The order of the low levels of LiH₂³⁺ (line with spacings R and 5R/4, R = 1.25 bohr)

Two electrons move in the continuum around fixed nuclei: H(1), H(2) and Li lie on a line in that order, with spacings R and 5R/4, where R = 1.25. In atomic units Ĥ = h₁ + h₂ + 1/r₁₂, with h = −∇²/2 − 1/r_H(1) − 1/r_H(2) − 3/r_Li. Energies omit the nuclear repulsion, 1/1.25 + 3/1.5625 + 3/2.8125 ≈ 3.787. The point group is C∞v, of whose rotations about the z axis only multiples of 45° are used to sort the states. Levels are numbered 1¹Σ⁺, 2¹Σ⁺, … in each sector. How much of their order can be proved?

Bounds are rounded outwards (lower ones down, upper ones up). Gaps come from the printed numbers.

The states of h below −0.607 are counted by the eigenvalues above 1 of its Birman–Schwinger kernel. Expanding that in 1950 Sturmians, with a bound on the rest, shows that eigenvalue number 30 is at most 0.985, so there are only 29: 9×σ + 6×π + 3×δ + φ. Gaussian orbitals |i⟩ approximate those, and 4×σ + 2×π more allow for correlation. Bounds on their residuals prove h ≥ Σ eᵢ|i⟩⟨i| − 0.607(1 − P), where P projects on all 37. These are the main ones used below, with their radius about the centre of charge, their mean inverse distance from each kind of centre (which shows where they sit) and their e:

orbital | √⟨r²⟩ | ⟨1/r_H(1)⟩ | ⟨1/r_H(2)⟩ | ⟨1/r_Li⟩ | e
1σ | 1.02 | 0.36 | 0.66 | 2.98 | −5.507
2σ | 1.33 | 0.82 | 1.38 | 0.71 | −2.867
1π | 1.70 | 0.39 | 0.60 | 0.79 | −2.023
3σ | 2.06 | 1.00 | 0.72 | 0.61 | −1.872
4σ | 2.3 | 0.35 | 0.43 | 0.80 | −1.775
2π | 2.4 | 0.50 | 0.54 | 0.49 | −1.353
5σ | 2.8 | 0.41 | 0.60 | 0.44 | −1.302
1δ | 2.8 | 0.33 | 0.41 | 0.42 | −1.138
3π | 3.6 | 0.26 | 0.35 | 0.40 | −1.033

Without repulsion a configuration has its bare energy, the sum of its e. A state with an electron outside P is only known to lie above −5.507 − 0.607 = −6.114, a ceiling on every bound from these orbitals. Bazley's projection restores part of the repulsion: by Cauchy–Schwarz, 1/r₁₂ is at least the operator that is (Q r₁₂ Q)⁻¹ on a set Q of configurations and 0 elsewhere, so that replacement lowers every level. Here Q holds all 1369 products, and the true Ĥ in the same space gives upper bounds (42 s). Each gap is relative to the level's distance below the one-electron ion at −5.506.

level | leading configuration (uncertified) | its bare energy | lower | upper | gap
1¹Σ⁺ | (1σ)² 96% | −5.507 − 5.507 = −11.014 | −9.449 | −9.295 | 4.1%
1³Σ⁺ | 1σ 2σ 97% | −5.507 − 2.867 = −8.374 | −7.803 | −7.793 | 0.44%
2¹Σ⁺ | 1σ 2σ 92% | −5.507 − 2.867 = −8.374 | −7.745 | −7.717 | 1.3%
1³Π | 1σ 1π 92% | −5.507 − 2.023 = −7.530 | −6.894 | −6.879 | 1.1%
2³Σ⁺ | 1σ 3σ 85% | −5.507 − 1.872 = −7.379 | −6.883 | −6.860 | 1.7%
1¹Π | 1σ 1π 86% | −5.507 − 2.023 = −7.530 | −6.854 | −6.828 | 2.0%
3¹Σ⁺ | 1σ 3σ 84% | −5.507 − 1.872 = −7.379 | −6.829 | −6.782 | 3.7%
3³Σ⁺ | 1σ 4σ 86% | −5.507 − 1.775 = −7.282 | −6.716 | −6.699 | 1.4%
4¹Σ⁺ | 1σ 4σ 80% | −5.507 − 1.775 = −7.282 | −6.663 | −6.621 | 3.8%
2³Π | 1σ 2π 87% | −5.507 − 1.353 = −6.860 | −6.430 | −6.414 | 1.8%
4³Σ⁺ | 1σ 5σ 87% | −5.507 − 1.302 = −6.809 | −6.418 | −6.404 | 1.6%
2¹Π | 1σ 2π 80% | −5.507 − 1.353 = −6.860 | −6.414 | −6.390 | 2.7%
5¹Σ⁺ | 1σ 5σ 79% | −5.507 − 1.302 = −6.809 | −6.408 | −6.388 | 2.3%
1³Δ | 1σ 1δ 90% | −5.507 − 1.138 = −6.645 | −6.273 | −6.255 | 2.4%
1¹Δ | 1σ 1δ 89% | −5.507 − 1.138 = −6.645 | −6.273 | −6.254 | 2.5%
3³Π | 1σ 3π 85% | −5.507 − 1.033 = −6.540 | −6.202 | −6.191 | 1.6%
3¹Π | 1σ 3π 78% | −5.507 − 1.033 = −6.540 | −6.194 | −6.179 | 2.2%

The same calculation puts every other level at −6.155 or above, so exactly 5·1 + 4·2 + 4·3 + 4·6 = 49 states lie lower, counting each level's spin and spatial degeneracy. The proved order is 1¹Σ⁺ < 1³Σ⁺ < 2¹Σ⁺ < {1³Π, 2³Σ⁺} < {1¹Π, 3¹Σ⁺} < 3³Σ⁺ < 4¹Σ⁺ < {2³Π, 4³Σ⁺, 2¹Π, 5¹Σ⁺} < {1³Δ, 1¹Δ} < {3³Π, 3¹Π}, with chains of overlapping enclosures in braces. Within braces, 2³Π lies below 5¹Σ⁺. Repulsion puts 2³Σ⁺ below 1¹Π, although 1σ 3σ starts 0.151 above 1σ 1π.

Separate Temple–Lehmann bounds with correlated Gaussians narrow 1¹Σ⁺ to [−9.30804065, −9.30803502], 1³Σ⁺ to [−7.7942991, −7.7942495], 2¹Σ⁺ to [−7.72169, −7.72152] and 1³Π to [−6.882079, −6.881744].

Where one configuration makes up at least half of both a triplet and a singlet of the same symmetry, the best of these enclosures test Hund's rule. The means are those of the pure configuration in each spin:

configuration | levels | ⟨r₁₂⟩ | ⟨1/r₁₂⟩ | singlet − triplet | lower level
1σ 2σ | 1³Σ⁺, 2¹Σ⁺ | 1.89, 1.82 | 0.613, 0.718 | [0.0725595, 0.0727791] | triplet
1σ 1π | 1³Π, 1¹Π | 1.69, 1.59 | 0.710, 0.824 | [0.027744, 0.054079] | triplet
1σ 3σ | 2³Σ⁺, 3¹Σ⁺ | 2.40, 2.34 | 0.547, 0.634 | [0.031, 0.101] | triplet
1σ 4σ | 3³Σ⁺, 4¹Σ⁺ | 1.95, 1.91 | 0.607, 0.743 | [0.036, 0.095] | triplet
1σ 2π | 2³Π, 2¹Π | 2.62, 2.61 | 0.464, 0.493 | [0.000, 0.040] | undecided
1σ 5σ | 4³Σ⁺, 5¹Σ⁺ | 2.84, 2.83 | 0.430, 0.445 | [−0.004, 0.030] | undecided
1σ 1δ | 1³Δ, 1¹Δ | 2.75, 2.75 | 0.421, 0.425 | [−0.018, 0.019] | undecided
1σ 3π | 3³Π, 3¹Π | 3.30, 3.29 | 0.379, 0.402 | [−0.003, 0.023] | undecided